A relativistic kinetic energy with a quadratic-plus-cubic potential in two dimensions

(a) A particle in two dimensions has H = √(p² + M²) + V with M = 1 and V = 2r³ − 4r² (ħ = c = 1). Enclose its lowest energy E₀ with angular momentum ℓ = 3.
(b) As in (a), with V = 4r³ − 4r².

Bounds are rounded outwards (lower ones down, upper ones up). Gaps and percentages come from the rounded numbers as printed.

(a) Writing ψ = r³e^(3iθ)f(r) makes f a radial function in 8 dimensions, on which |p| acts as it does there. As e^(−t|p|) preserves positivity, Barta's |p| ≥ (|p|φ)/φ holds for φ > 0. On the Poisson kernel b(b² + r²)^(−9/2), and on its integral over b, |p| acts as −∂/∂b. By Cauchy–Schwarz, √(p² + M²) ≥ k|p| + M√(1 − k²) for 0 ≤ k ≤ 1.

φ = (9/4 + r²)^(−7/2) gives |p| ≥ (21/2)/(9/4 + r²). With k = 12/13 and U = V + (12/13)((21/2)/(9/4 + r²)),
  (4r² + 9)(U + 1/10) = 8r⁵ − 16r⁴ + 18r³ − 178r²/5 + 5157/130 = (r − 3/2)²(8r³ + 8r² + 24r + 66/5) + (26/5)(r − 18/13)² ≥ 0
so E₀ ≥ −1/10 + 5/13 = 37/130 > 0.28.

φ = (4 + r²)^(−9/2) gives |p| ≥ (16 − r²/2)/(4 + r²). With k = 12/13 and U = V + (12/13)((16 − r²/2)/(4 + r²)),
  (r² + 4)(U + 1/10) = 2r⁵ − 4r⁴ + 8r³ − 2127r²/130 + 986/65 = r(r − 3/2)²(2r² + 2r + 19/2) + (993/130)(r − 7/5)² + 33r/2600 + 643/3250 ≥ 0
so E₀ ≥ −1/10 + 5/13 = 37/130 > 0.28.

Upper bound. The state f = e^(−a²r²/2) has ⟨H⟩ ≤ √(4a² + 1) + 315√π/(32a³) − 16/a², by concavity of the root. That is least near a = 1.41, and a = 7/5 gives E₀ ≤ √221/5 + 5625√π/1568 − 400/49 < 1.17.

So 0.28 ≤ E₀ ≤ 1.17, a gap of 38% of the height above M + min V (2.35). Numerically (uncertified) E₀ ≈ 0.975. On the same scale the lower bounds 0.28 and 0.28 miss it by 30% and 30%, and the upper by 8.3%.

(b) φ = (1 + r²)^(−7/2) gives |p| ≥ 7/(1 + r²). With k = 24/25 and U = V + (24/25)(7/(1 + r²)),
  (r² + 1)(U − 33/10) = 4r⁵ − 4r⁴ + 4r³ − 73r²/10 + 171/50 = (r − 1)²(4r³ + 4r² + 8r + 37/60) + (49/12)(r − 29/35)² ≥ 0
so E₀ ≥ 33/10 + 7/25 = 179/50 = 3.58.

φ = (36/25 + r²)^(−9/2) gives |p| ≥ (48/5 − 5r²/6)/(36/25 + r²). With k = 24/25 and U = V + (24/25)((48/5 − 5r²/6)/(36/25 + r²)),
  (25r² + 36)(U − 17/5) = 100r⁵ − 100r⁴ + 144r³ − 249r² + 108 = r(r − 1)²(100r² + 100r + 244) + 139(r − 122/139)² + 128/139 ≥ 0
so E₀ ≥ 17/5 + 7/25 = 92/25 = 3.68.

Upper bound. The state f = e^(−a²r²/2) has ⟨H⟩ ≤ √(4a² + 1) + 315√π/(16a³) − 16/a², by concavity of the root. That is least near a = 2.10, and a = 2 gives E₀ ≤ √17 + 315√π/128 − 4 < 4.49.

So 3.68 ≤ E₀ ≤ 4.49, a gap of 21% of the height above M + min V (3.91). Numerically (uncertified) E₀ ≈ 4.316. On the same scale the lower bounds 3.58 and 3.68 miss it by 19% and 16%, and the upper by 4.5%.